Certifying the spin gap of a C₁₂H₁₂ non-Kekulé diradical with one square in the Pariser–Parr–Pople model

The molecule is C₁₂H₁₂, with the SMILES [CH2]C(=C)C([CH2])=C(C=C)C1=CC=C1. Its 12 carbons, numbered in that order, have one π orbital each, and the 12 bonds are 1–2–3, 4–5, 6–7–8, 9–10–11–12, 2–4, 4–6, 6–9 and 9–12. The Hamiltonian is H = −t Σ hᵢⱼ + U Σ nᵢ↑nᵢ↓ + Σ Vᵢⱼ(nᵢ − 1)(nⱼ − 1), where hᵢⱼ = Σσ (c†ᵢσ cⱼσ + h.c.) hops along a bond. Here t = 2.4 eV and U = 11.26 eV. The geometry is idealized as flat, with bonds of 1.4 Å, regular rings, radial bonds from the rings and 120° angles in the chains; 1–2–4–5, 2–4–6–9, 4–6–7–8 and 4–6–9–10 are trans. The last sum has each pair of atoms once. At r Å apart, Vᵢⱼ is Ohno's form U/√(1 + (Ur/14.4)²) rounded to 0.01 eV, which at the shortest distances gives 7.59 eV at 1.40 Å, 6.11 eV at 1.98 Å and 5.25 eV at 2.425 Å.

For 12 π electrons in this finite lattice model, E(S) is the lowest energy with total spin S. Which spin lies lowest, and by how much?

Bounds are rounded outwards (lower ones down, upper ones up). Gaps and ratios come from the rounded numbers.

The Hückel levels are ±5.614, ±4.603, ±3.394, ±2.021, ±0.899 and 0 (twice) eV, so 12 free electrons leave an open shell, with two in the two orbitals at 0 eV. That level is spanned by |1⟩ − |3⟩ and |10⟩ − |12⟩, which share no atom. Atoms 1, 3, 4, 7, 9 and 11 form one sublattice, against six in the other, so Ovchinnikov's rule suggests S = 0. The table has the first four of the seven possible spins.

S | multiplets | free electrons | E(S) ≤ (Lanczos vector)
0 | 226,512 | −33.06 | −23.5623
1 | 382,239 | −33.06 | −23.5470
2 | 196,625 | −31.26 | −22.1462
3 | 44,044 | −27.22 | −19.3330

The trial states suggest Δ = E(1) − E(0) ≈ 0.0153 eV, but a positive lower bound on Δ needs a lower bound on E(1) above −23.5623 eV. We minimize ⟨H⟩ over moments for which ⟨A†B⟩ is a positive semidefinite matrix, and verify the dual solution in interval arithmetic. The sector enters as ⟨A†Z⟩ = 0 for Z = Σnᵢ − 12 and the total Sᶻ − S and S⁺, which annihilate a multiplet's top state. Moments are averaged over particle–hole conjugation. Rung 0 draws A and B from 1, cᵢσ, nᵢ, nᵢ↑nᵢ↓, cᵢ↑cᵢ↓ and the spins Sᵢ, and each later rung adds a family, all together with adjoints, spin-rotated images and i ↔ j.

rung | added | moments | seconds | E(0) ≥ | E(1) ≥ | Δ ≥ | Δ ≤
0 | – | 312 and 552 | 0.4 | −33.0615 | −33.0615 | −9.4992 | 9.5145
1 | nᵢ↓cᵢ↑ on the 12 atoms | 408 and 750 | 0.6 | −28.0570 | −27.7578 | −4.1955 | 4.5100
2 | c†ᵢσ cⱼσ′ and cᵢσ cⱼσ′ on the 12 bonds | 870 and 1855 | 5.1 | −25.4961 | −25.1149 | −1.5526 | 1.9491
3 | Sᶻᵢcⱼ↑ + S⁻ᵢcⱼ↓ on the 12 bonds | 1210 and 2535 | 11 | −24.6709 | −24.4336 | −0.8713 | 1.1239
4 | nᵢcⱼ↑ on the 12 bonds | 1750 and 3629 | 29 | −24.3201 | −24.1856 | −0.6233 | 0.7731

No rung proves Δ > 0: the last leaves 0.6386 eV between the bounds on E(1), which is 42 times the expected gap. The differences of each rung's two lower bounds, 0.2992, 0.3812, 0.2373 and 0.1345 eV from rung 1 on, are only estimates. At rung 2, a rotation-invariant mixture with only ⟨S²⟩ ≥ 2 has 870 moments and gives E(1) ≥ −25.4799 eV, a loss of 0.3650 eV. Keeping Sᶻ = 1 but dropping the condition on S⁺ gives −25.1309 eV, a loss of 0.0160 eV.

Some uncertified moments at rung 4, beside the trial states', are:

moment | S = 0, optimum | S = 0, trial | S = 1, optimum | S = 1, trial
⟨Sᶻ₁⟩ | 0.000 | 0.000 | 0.272 | 0.291
⟨Sᶻ₂⟩ | 0.000 | 0.000 | −0.057 | −0.068
⟨Sᶻ₃⟩ | 0.000 | 0.000 | 0.271 | 0.285
⟨Sᶻ₄⟩ | 0.000 | 0.000 | 0.007 | 0.008
⟨Sᶻ₅⟩ | 0.000 | 0.000 | 0.024 | −0.007
⟨Sᶻ₆⟩ | 0.000 | 0.000 | 0.023 | 0.029
⟨Sᶻ₇⟩ | 0.000 | 0.000 | −0.005 | −0.010
⟨Sᶻ₈⟩ | 0.000 | 0.000 | 0.029 | 0.022
⟨h₁₂⟩ | 1.228 | 1.239 | 1.234 | 1.242
⟨h₂₃⟩ | 1.234 | 1.254 | 1.241 | 1.257
⟨h₂₄⟩ | 0.722 | 0.628 | 0.689 | 0.617
⟨h₄₅⟩ | 1.503 | 1.597 | 1.513 | 1.612
⟨h₄₆⟩ | 0.836 | 0.739 | 0.836 | 0.729
⟨h₆₇⟩ | 0.866 | 0.778 | 0.865 | 0.778
⟨h₆₉⟩ | 1.256 | 1.343 | 1.258 | 1.354
⟨h₇₈⟩ | 1.634 | 1.698 | 1.636 | 1.698
electrons per orbital at −2.021 | 1.913 | 1.898 | 1.905 | 1.901
electrons per orbital at −0.899 | 1.727 | 1.786 | 1.732 | 1.799
electrons per orbital at 0.000 | 1.000 | 1.000 | 1.000 | 1.000
electrons per orbital at 0.899 | 0.273 | 0.214 | 0.268 | 0.201

For the plain Hubbard model on the same graph, in units of t, the first rungs give these lower bounds on Δ.

model | E(0) ≤ | E(1) ≤ | difference | rung 1 | rung 2 | rung 3
Hubbard, U = 1t | −11.266 | −11.265 | 0.001 | −0.207 | −0.200 | −0.067
Hubbard, U = 2t | −9.237 | −9.230 | 0.007 | −0.543 | −0.509 | −0.170
Hubbard, U = 4t | −6.450 | −6.419 | 0.031 | −0.944 | −0.859 | −0.284